Lowest level of a polyomino of 18 squares with free and attractive walls

· · A · · ·
· B C D E ·
· F G H I J
K L M N O P
Q · · · R ·

In the union of these 18 unit squares, a particle has the energy ∫|∇ψ|² + ∮αψ², so that ∂ψ/∂n + αψ = 0 on the boundary. Here α = −1 along the bottom of P; and α = 0 (free, or Neumann) on every other wall. Bound the lowest eigenvalue λ, in the continuum. Also bound s = ∫ψ² over the wall with α = −1, for the normalized ground state.

Bounds are rounded outwards (lower ones down, upper ones up). Gaps and the bounds on s come from the printed numbers.

A constant ψ gives λ ≤ (−1×1)/18 = −1/18. Along a straight run of squares, the energy per unit probability is at least the lowest level of an interval with the same length and end coefficients.

direction | runs | length | α at the ends | level ≥
along x | A, Q, R | 1 | 0, 0 | 0
along x | BCDE | 4 | 0, 0 | 0
along x | FGHIJ | 5 | 0, 0 | 0
along x | KLMNOP | 6 | 0, 0 | 0
along y | ACGM, EIOR | 4 | 0, 0 | 0
along y | BFL, DHN | 3 | 0, 0 | 0
along y | JP | 2 | −1, 0 | −1.067
along y | KQ | 2 | 0, 0 | 0

No square's two runs are cheaper than J's, so slicing gives λ ≥ −1.067.

From above, try a piecewise bilinear ψ with these corner values:

 ·  ·  2  2  ·  ·  ·
 ·  2  2  2  3  4  ·
 ·  2  2  3  4  5  7
 1  2  2  3  5  7  8
 1  1  2  3  6 11 20
 1  1  ·  ·  8  7  ·

Summed over A to R, ∫|∇ψ|² = (0 + 0 + 4 + 12 + 12 + 0 + 6 + 16 + 28 + 28 + 4 + 4 + 6 + 40 + 120 + 598 + 0 + 66)/6 = 472/3 and ∫ψ² = (144 + 144 + 184 + 330 + 582 + 144 + 228 + 514 + 1006 + 1654 + 58 + 112 + 228 + 670 + 1950 + 5044 + 36 + 2328)/36 = 3839/9. The integral of ψ² is 247 where α = −1. So λ ≤ −807/3839 ≤ −0.2102.

Hersch's method gives each shared edge its own number p, and adds p∫ψ² over that edge to the energy on one side and −p∫ψ² on the other, which changes nothing in total. Each square then separates into intervals with these Robin coefficients at their ends (α at walls), and λ is at least the lowest square's level. The table gives each interval's two coefficients and its ground state, with rounded constants and coordinates measured within the square, and adds up the exact levels, each rounded down.

square | x ends: ground state | y ends: ground state | level ≥
A | (0, 0): 1 | (−0.33, 0): cosh(0.608(1−y)) | −0.370
B | (0, −0.27): cosh(0.544x) | (−0.07, 0): cosh(0.268(1−y)) | −0.297 − 0.072 = −0.369
C | (0.27, −0.58): cosh(0.720x + 0.39) | (−0.13, 0.33): cos(0.384y + 0.33) | −0.519 + 0.147 = −0.372
D | (0.58, −0.39): sinh(0.185x + 0.33) | (−0.31, 0): cosh(0.587(1−y)) | −0.035 − 0.345 = −0.380
E | (0.39, 0): cos(0.587(1−x)) | (−0.58, 0): cosh(0.843(1−y)) | 0.344 − 0.712 = −0.368
F | (0, −0.45): cosh(0.725x) | (0.09, 0.07): cos(0.397y − 0.22) | −0.527 + 0.157 = −0.370
G | (0.45, −0.57): cosh(0.626x + 0.91) | (−0.1, 0.13): cos(0.130y + 0.66) | −0.392 + 0.016 = −0.376
H | (0.57, −0.65): cosh(0.680x + 1.2) | (−0.16, 0.31): cos(0.309y + 0.48) | −0.463 + 0.095 = −0.368
I | (0.65, −0.48): sinh(0.367x + 0.64) | (−0.52, 0.58): sinh(0.487(1−y) + 1.2) | −0.135 − 0.237 = −0.372
J | (0.48, 0): cos(0.642(1−x)) | (−0.63, 0): cosh(0.887(1−y)) | 0.412 − 0.788 = −0.376
K | (0, −0.55): cosh(0.817x) | (0.33, 0): cos(0.545(1−y)) | −0.668 + 0.296 = −0.372
L | (0.55, −0.54): sinh(0.535x + 2.1) | (0, −0.09): cosh(0.305y) | −0.287 − 0.093 = −0.380
M | (0.54, −0.64): cosh(0.679x + 1.1) | (0, 0.1): cos(0.311y) | −0.461 + 0.096 = −0.365
N | (0.64, −0.7): cosh(0.720x + 1.4) | (0, 0.16): cos(0.390y) | −0.519 + 0.151 = −0.368
O | (0.7, −1.02): cosh(1.07x + 0.78) | (0.33, 0.52): cos(0.887y − 0.36) | −1.149 + 0.786 = −0.363
P | (1.02, 0): cos(0.867(1−x)) | (−1, 0.63): cosh(1.06(1−y) + 0.68) | 0.750 − 1.130 = −0.380
Q | (0, 0): 1 | (0, −0.33): cosh(0.608y) | −0.370
R | (0, 0): 1 | (0, −0.33): cosh(0.608y) | −0.370

Hence λ ≥ −0.380, set by D, L and P. Subdividing tightens this. Each row below uses the optimal p on its grid for the lower bound, and Rayleigh–Ritz with piecewise biquadratic functions for the upper one. Graded parts grow as 1:3:5:… from both ends.

parts per side | numbers p | functions | lower | upper | gap/(−upper) | time
1 | 24 | 97 | −0.375 | −0.303 | 24% | 8 ms
2 equal | 120 | 337 | −0.344 | −0.313 | 9.9% | 20 ms
4 graded | 528 | 1249 | −0.3262 | −0.3177 | 2.7% | 40 ms
8 graded | 2208 | 4801 | −0.3209 | −0.3186 | 0.72% | 0.1 s
16 graded | 9024 | 18817 | −0.31941 | −0.31883 | 0.18% | 0.8 s

If α = −1 is changed to β, the old ground state shows that the new level is at most −0.31883 + (β + 1)s.

β | lower | upper | hence
−1.5 | −1.1216 | −1.1187 | s ≤ 1.61
−1.1 | −0.4284 | −0.4270 | s ≤ 1.10
−0.9 | −0.23385 | −0.23313 | s ≥ 0.849
−0.5 | −0.056986 | −0.056894 | s ≥ 0.523

The best biquadratic trial state has s = 0.966.